Si–H stretches of dibromosilane with 3 quanta

In dibromosilane (SMILES Br[SiH2]Br), take 2 Si–H bonds that share their Si atom, and no other motion. With Δrᵢ a bond's extension and Morse parameters a = 1.48 Å⁻¹, let xᵢ = aᵢΔrᵢ ∈ ℝ, pᵢ = −i∂/∂xᵢ and yᵢ = 1 − exp(−xᵢ). Masses, angles and B3LYP/def2-SVP force constants, rounded, give in cm⁻¹

H = 38(p₁² + p₂²) − p₁p₂ + 33900(y₁² + y₂²) + 460y₁y₂.

With eigenvalues E₀ ≤ E₁ ≤ … counted by multiplicity, enclose the cluster E₆ to E₉, in which the bonds share 3 quanta. All claims are about this model, not about experiment.

Bounds, including derived ones and the highest Ritz value, are rounded outwards (lower ones down, upper ones up), and the fraction paid for each cross term is rounded up. Percentages come from the printed numbers.

Uncoupled, the Morse levels are 2269.978(v + ½) − 38(v + ½)². In products of those states the cluster's diagonal energies are 8605.8 for |30⟩, |03⟩; 8758.8 for |21⟩, |12⟩. Moving one quantum gives elements such as ⟨30|H|21⟩ = −11.3 and ⟨21|H|12⟩ = −13.0; for harmonic bonds 1 and 2 with a single quantum it would be −0.5·29.87 + 230/29.87 = −7.2, where 29.87 is √(33900/38). The eigenvalues of this block are the usual local-mode estimate, and are not bounds.

To count levels, pay for each cross term out of its two squares (2|ab| ≤ a² + b²). That leaves 0.986 of the pᵢ² terms and 0.993 of the yᵢ² terms, so H is at least a sum of Morse oscillators with levels 2246.129(v + ½) − 37.468(v + ½)². It gives E₆ ≥ 8516.1, which is 88.3 too low. But it has just 10 states with at most 3 quanta, and the lowest of the others, |04⟩, proves E₁₀ ≥ 10462.5.

That is 1690 above the highest Ritz value in those 10 products, 8772.80, so Temple's inequality, with that Ritz vector's variance, gives E₉ ≥ 8771.19. For the other levels it would divide by spacings inside the cluster. Lehmann's method needs only the outer gap: if (H − λ)(H − 10462.5) is negative on a j-dimensional space, then E_(10−j) > λ. The table gives the distance between Lehmann's and Ritz's bounds before rounding (but with their floating-point margins), for three levels and for the widest in the cluster, which is also given relative to the cluster's spread of 168.

quanta in the basis | functions | E₀ | E₆ | E₉ | widest | widest/spread | time
≤ 3 | 10 | 0.00025 | 0.99 | 1.6 | 1.6 | 0.95% | 20 ms
≤ 5 | 21 | 1.5×10⁻⁶ | 0.13 | 0.11 | 0.26 | 0.15% | 30 ms
≤ 7 | 36 | 7.0×10⁻⁸ | 0.0018 | 0.0012 | 0.0026 | 0.0015% | 30 ms
≤ 9 | 55 | 7.1×10⁻⁸ | 3.6×10⁻⁵ | 2.6×10⁻⁵ | 3.7×10⁻⁵ | 2.2×10⁻⁵% | 40 ms

The best enclosures are 2250.99566 ≤ E₀ ≤ 2250.99567 and the following. The last column is the Ritz state's weight on products with all quanta in one bond, uncertified.

level | enclosure | block's eigenvalue | which is | weight
E₆ | [8604.40590, 8604.40595] | 8604.838 | too high | 0.99
E₇ | [8604.68292, 8604.68297] | 8605.116 | too high | 1.00
E₈ | [8746.33953, 8746.33958] | 8746.783 | too high | 0.01
E₉ | [8772.15945, 8772.15949] | 8772.582 | too high | 0.004

The same calculation encloses the lower clusters. The lowest 2 levels of a cluster span [13.746, 13.747] with 1 quantum, [2.7260, 2.7261] with 2 and [0.27697, 0.27707] with 3. So for these Si–H bonds the span provably shrinks from 1 to 3 quanta.

Gaps and ratios use the printed bounds unless stated. Intermediate decimals and uncertified values are each rounded from full precision.